Consistent marginals for the spin-½ Heisenberg triangular tube

Each cell n ∈ ℤ has spins aₙ, bₙ and cₙ of length ½ (ħ = 1), and

H = Σₙ [aₙ·aₙ₊₁ + bₙ·bₙ₊₁ + cₙ·cₙ₊₁ + 1.5 (aₙ·bₙ + bₙ·cₙ + aₙ·cₙ)].

Bound the ground-state energy per cell, e, by requiring a cluster's density matrix to look translation invariant.

Gaps and percentages come from the printed, rounded numbers, unless stated otherwise.

On the consecutive sites a₁, b₁, c₁, a₂, b₂, c₂, a₃ (written a₁…a₃), sharing each term equally among its copies gives

K = (1/2) (a₁·a₂ + a₂·a₃) + b₁·b₂ + c₁·c₂ + (3/4) (a₁·b₁ + a₂·b₂ + b₁·c₁ + b₂·c₂ + a₁·c₁ + a₂·c₂),

whose translates add up to H. The sectors of K begin at −2.53392 for total spin ½ (14 multiplets), −1.709 for 3/2 (14), −0.25 for 5/2 (6) and 1.875 for 7/2 (1). So e ≥ −2.5340 (bounds are verified and rounded outwards). Averaged over translations, the true state has the same reduced density matrix (marginal) on a₁…a₂ and a₂…a₃, and minimizing ⟨K⟩ under that condition raises the bound to −2.4747. To see what matters, each row below requires one more operator to have the same mean on all its copies in the cluster. Each was picked for its gain and simplicity, from up to 13 tried at that step.

operator | copies' means in the previous optimal density matrix | e ≥ | part of the full gain so far | lost if only this row is dropped (from unrounded values)
cₙ·aₙ₊₁ | 0.139, 0.087 | −2.5273 | 11% | 75%
bₙ·aₙ₊₁ | 0.151, 0.075 | −2.4906 | 73% | 75%
aₙ·aₙ₊₁ | −0.37, −0.50 | −2.4860 | 81% | 4%
(aₙ·aₙ₊₁)(bₙ·cₙ) | 0.116, 0.078 | −2.4820 | 88% | 2%
bₙ·cₙ | −0.175, −0.186 | −2.4803 | 91% | 0.2%
aₙ·bₙ | −0.192, −0.172 | −2.4799 | 91% | 7%
aₙ·cₙ | −0.215, −0.178 | −2.4756 | 98% | 7%

The multipliers of these conditions add terms that cancel between translates. Rounded, they give the certificate

K′ = 0.5 a₁·a₂ + 0.5 a₂·a₃ + b₁·b₂ + c₁·c₂ + 0.5 a₁·b₁ + a₂·b₂ + 0.75 b₁·c₁ + 0.75 b₂·c₂ + 0.5 a₁·c₁ + a₂·c₂ + 1.25 c₁·a₂ − 1.25 c₂·a₃ + 1.25 b₁·a₂ − 1.25 b₂·a₃.

The multiplier of (aₙ·aₙ₊₁)(bₙ·cₙ) rounds to zero. The sectors of K′ begin at −2.47833 for total spin ½, −2.439 for 3/2, −1.410 for 5/2 and 1.875 for 7/2. So e ≥ −2.4784. The last row's −2.4756 uses the multipliers before rounding, and the full −2.4747 uses all the conditions, in separate certificates.

Matrix-product states of bond dimension χ give e ≤ −1.671 (χ = 2), −1.864 (χ = 4), −1.972 (χ = 8), −1.996 (χ = 16) and −2.010 (χ = 32). The best product state found has −1.313, so the correlation energy is about 0.697. The table's three lower bounds impose no condition, equal means for the terms of H, and equal marginals. The gap from the third to −2.010 is given relative to the correlation energy.

best cluster tried of each length | states | no condition | terms of H | marginals | gap | time
a₁…a₃ | 128 | −2.5340 | −2.525 | −2.4747 | 67% | 0.05 s
a₁…b₃ | 256 | −2.542 | −2.359 | −2.307 | 43% | 0.07 s
b₁…a₄ | 512 | −2.366 | −2.165 | −2.146 | 20% | 0.08 s
a₁…a₄ | 1024 | −2.247 | −2.150 | −2.136 | 18% | 0.3 s
a₁…b₄ | 2048 | −2.250 | −2.142 | −2.136 | 18% | 0.9 s
a₁…c₄ | 4096 | −2.250 | −2.136 | −2.136 | 18% | 6 s

Hence −2.136 ≤ e ≤ −2.010. The lower bound comes from the marginals on a₁…b₄, by a separate certificate that is not printed. On a₁…c₄, operators outside H add nothing to the digits of −2.136.

uncertified mean (a selection) | optimum on 7 spins | on 12 | trial state
aₙ·aₙ₊₁ | −0.450 | −0.400 | −0.349
bₙ·bₙ₊₁ | −0.609 | −0.400 | −0.351
cₙ·cₙ₊₁ | −0.609 | −0.400 | −0.350
aₙ·bₙ | −0.175 | −0.208 | −0.212
bₙ·cₙ | −0.188 | −0.208 | −0.212
aₙ·cₙ | −0.175 | −0.208 | −0.217
cₙ·aₙ₊₁ | 0.124 | 0.112 | 0.101
bₙ·aₙ₊₁ | 0.124 | 0.112 | 0.099

The optimum has entropy 1.15 bits on a₁…a₃ but 2.80 on a₁…a₂, a drop that no translation-invariant state can have. On a₁…c₄ the drop is 2.4 bits.

With coefficient g on O = aₙ·bₙ + bₙ·cₙ + aₙ·cₙ, equal marginals within a₁…a₄ and freshly optimized trial states with χ ≤ 16 give:

g | e ≥ | e ≤ | product state | gap | ⟨O⟩ at the optimum | in the trial state
0.375 | −1.566 | −1.395 | −0.891 | 34% | −0.314 | −0.362
0.75 | −1.717 | −1.559 | −1.031 | 30% | −0.472 | −0.502
1.5 | −2.136 | −1.996 | −1.313 | 20% | −0.622 | −0.639
2.25 | −2.628 | −2.503 | −1.594 | 14% | −0.681 | −0.694
3 | −3.150 | −3.032 | −1.875 | 10% | −0.708 | −0.715